Two-sided bounds for a Dirac particle in the exponential well

In the continuum in three dimensions (ħ = c = 1, unit mass), the radial Dirac equations are G′ + κG/r = (1 + E − V)F and F′ − κF/r = (1 − E + V)G, with V = −0.4e^(−0.2r). Bound the lowest level above −1 for κ = −1 (1s1/2), κ = −2 (2p3/2) and κ = 1 (2p1/2). Errors are relative to the binding energy 1 − E.

Bounds are rounded outwards (lower ones down, upper ones up). Errors come from the printed numbers.

Eliminating F shows that Q = ∫[(G′ + κG/r)²/(1 + E − V) + (1 − E + V)G²] dr vanishes on an eigenfunction. Its denominator is positive for E > −1, as V ≤ 0. Completing the square with any guess y(r) for −F/G gives Q ≥ ∫(1 + y²)(L − E)G² dr, where L = V + (1 − y² + y′ − 2κy/r)/(1 + y²). So E ≥ inf L. Since Q falls as E rises, any G with Q < 0 at a trial energy under 1 puts a level below it (Talman's minimax). Averages are taken in G². From a simple start, and with coefficients from convex optimization, each step adds the term that does best and can be rounded and proved in interval arithmetic, with near ties going to the shorter formula. A few of the others, picked by rank, are compared with it, using unrounded and uncertified optima. The tables give L at a few radii, the lower bound's error, and the time to round and prove it. Errors are measured from the middle of a validated node count's interval.

Take κ = −1 (1s1/2).
1. With y = 0.2, L = V + (0.96 + 0.4/r)/1.04 ≥ 0.831, tightest at r ≈ 2.9.
2. Adding r e^(−0.1r) removes 96% of the error. That gain would be 93% as large with r/(100 + r²) and 37% with e^(−0.1r). With y = 0.026 + 0.0618r e^(−0.1r), y′ + 2y/r = 0.052/r + 0.00618(30 − r)e^(−0.1r) and L ≥ 0.865, tightest at r ≈ 1.9 and 6.0.
3. Adding 1/(2 + r) removes 70% of the error. That gain would be 99% as large with e^(−r) and 27% with r e^(−0.2r). With y = 0.086 + 0.04936r e^(−0.1r) − 0.172/(2 + r), y′ + 2y/r = 0.172/r + 0.004936(30 − r)e^(−0.1r) − 0.172(4 + r)/(r(2 + r)²) and L ≥ 0.86602, tightest at r ≈ 1.7 and 4.9.
4. Adding r/(5 + r) removes 63% of the error. That gain would be 51% as large with e^(−0.2r) and 16% with r/(0.25 + r²). With y = 0.058 + 0.028r e^(−0.1r) − 0.116/(2 + r) + 0.17247r/(5 + r), y′ + 2y/r = 0.116/r + 0.0028(30 − r)e^(−0.1r) − 0.116(4 + r)/(r(2 + r)²) + 0.17247(15 + 2r)/(5 + r)² and L ≥ 0.86629, tightest at r ≈ 2.2 and 6.4.
A node count gives 0.8664477 < E < 0.8664478.
step | L(0.7) | L(2) | L(3.5) | L(5.7) | L(9) | error | time
1 | 1.125 | 0.847 | 0.834 | 0.863 | 0.900 | 27% | 10 ms
2 | 0.8855 | 0.8650 | 0.8659 | 0.8650 | 0.8694 | 1.1% | 60 ms
3 | 0.86782 | 0.86605 | 0.86620 | 0.86618 | 0.87106 | 0.32% | 0.2 s
4 | 0.86810 | 0.86630 | 0.86641 | 0.86632 | 0.86687 | 0.12% | 0.3 s
G = r e^(−0.36r) has ⟨V⟩ = −11664/60835 ≈ −0.191732 and ⟨0.36²/(1.8712 − V)⟩ ≈ 0.062908, whose sum is below −0.1288, so E ≤ 0.8712 (3.6%). G = r e^(−0.557√(r² + 16)) has ⟨V⟩ ≈ −0.19950356 and ⟨(0.557r/√(16 + r²))²/(1.866495 − V)⟩ ≈ 0.06599809, whose sum is below −0.133505, so E ≤ 0.866495 (0.035%). The Schrödinger equation gives about 0.86752, rest mass included, which these bounds exclude even without the node count.

Take κ = −2 (2p3/2).
1. With y = 0.19, L = V + (0.9639 + 0.76/r)/1.0361 ≥ 0.9298, tightest at r ≈ 5.0 and ∞.
2. Adding r e^(−0.1r) removes 94% of the error. That gain would be 98% as large with r/(100 + r²). With y = 0.02 + 0.0496r e^(−0.1r), y′ + 4y/r = 0.08/r + 0.00496(50 − r)e^(−0.1r) and L ≥ 0.9431, tightest at r ≈ 2.7 and 7.1.
3. Adding r/(5 + r) removes 62% of the error. That gain would be 77% as large with e^(−0.2r). With y = 0.019 + 0.03r e^(−0.1r) + 0.1235r/(5 + r), y′ + 4y/r = 0.076/r + 0.003(50 − r)e^(−0.1r) + 0.1235(25 + 4r)/(5 + r)² and L ≥ 0.94367, tightest at r ≈ 3.8 and 8.9.
A node count gives 0.9440157 < E < 0.9440158.
step | L(2) | L(3.9) | L(6.1) | L(9.1) | L(10) | error | time
1 | 1.0289 | 0.9350 | 0.9325 | 0.9461 | 0.9495 | 25% | 20 ms
2 | 0.94413 | 0.94349 | 0.94324 | 0.94393 | 0.94491 | 1.6% | 0.1 s
3 | 0.94725 | 0.94370 | 0.94387 | 0.94368 | 0.94375 | 0.62% | 0.1 s
G = r² e^(−0.37r) has ⟨V⟩ ≈ −0.120943 and ⟨0.37²/(1.9454 − V)⟩ ≈ 0.066311, whose sum is below −0.0546, so E ≤ 0.9454 (2.5%). G = r^2.55 e^(−0.473r) has ⟨V⟩ ≈ −0.12415658 and ⟨(0.55/r − 0.473)²/(1.944074 − V)⟩ ≈ 0.06823013, whose sum is below −0.055926, so E ≤ 0.944074 (0.10%).

Take κ = 1 (2p1/2).
1. With y = −1.29/r + 0.17, y′ − 2y/r = 3.87/r² − 0.34/r and L ≥ 0.9236, tightest at r ≈ 5.0.
2. Adding r e^(−0.1r) removes 92% of the error. That gain would be 98% as large with r/(100 + r²). With y = −1.28/r − 0.02 + 0.0545r e^(−0.1r), y′ − 2y/r = 3.84/r² + 0.04/r − 0.00545(10 + r)e^(−0.1r) and L ≥ 0.9389, tightest at r ≈ 2.4 and 6.4.
3. Adding r/(5 + r) removes 88% of the error. That gain would be 80% as large with e^(−0.2r). With y = −1.2819/r − 0.025 + 0.025r e^(−0.1r) + 0.1937r/(5 + r), y′ − 2y/r = 3.8457/r² + 0.05/r − 0.0025(10 + r)e^(−0.1r) − 0.1937(5 + 2r)/(5 + r)² and L ≥ 0.94012, tightest at r ≈ 3.7 and 8.6.
A node count gives 0.9402913 < E < 0.9402914.
step | L(2) | L(3.6) | L(5.8) | L(8.7) | L(10) | error | time
1 | 1.0144 | 0.9340 | 0.9254 | 0.9409 | 0.9472 | 28% | 80 ms
2 | 0.9392 | 0.9394 | 0.9391 | 0.9404 | 0.9427 | 2.3% | 0.1 s
3 | 0.94118 | 0.94013 | 0.94022 | 0.94013 | 0.94021 | 0.29% | 0.3 s
G = r² e^(−0.38r) has ⟨V⟩ ≈ −0.124386 and ⟨(3/r − 0.38)²/(1.9417 − V)⟩ ≈ 0.065990, whose sum is below −0.0583, so E ≤ 0.9417 (2.4%). G = r² e^(−0.476√(r² + 16)) has ⟨V⟩ ≈ −0.12811528 and ⟨(3/r − 0.476r/√(16 + r²))²/(1.940314 − V)⟩ ≈ 0.06842865, whose sum is below −0.059686, so E ≤ 0.940314 (0.038%).

Without the node counts, the best bounds above put E(−2) − E(−1) between 0.07717 and 0.07779, and E(1) − E(−2) between −0.00396 and −0.00335, which fixes the sign of this spin–orbit splitting.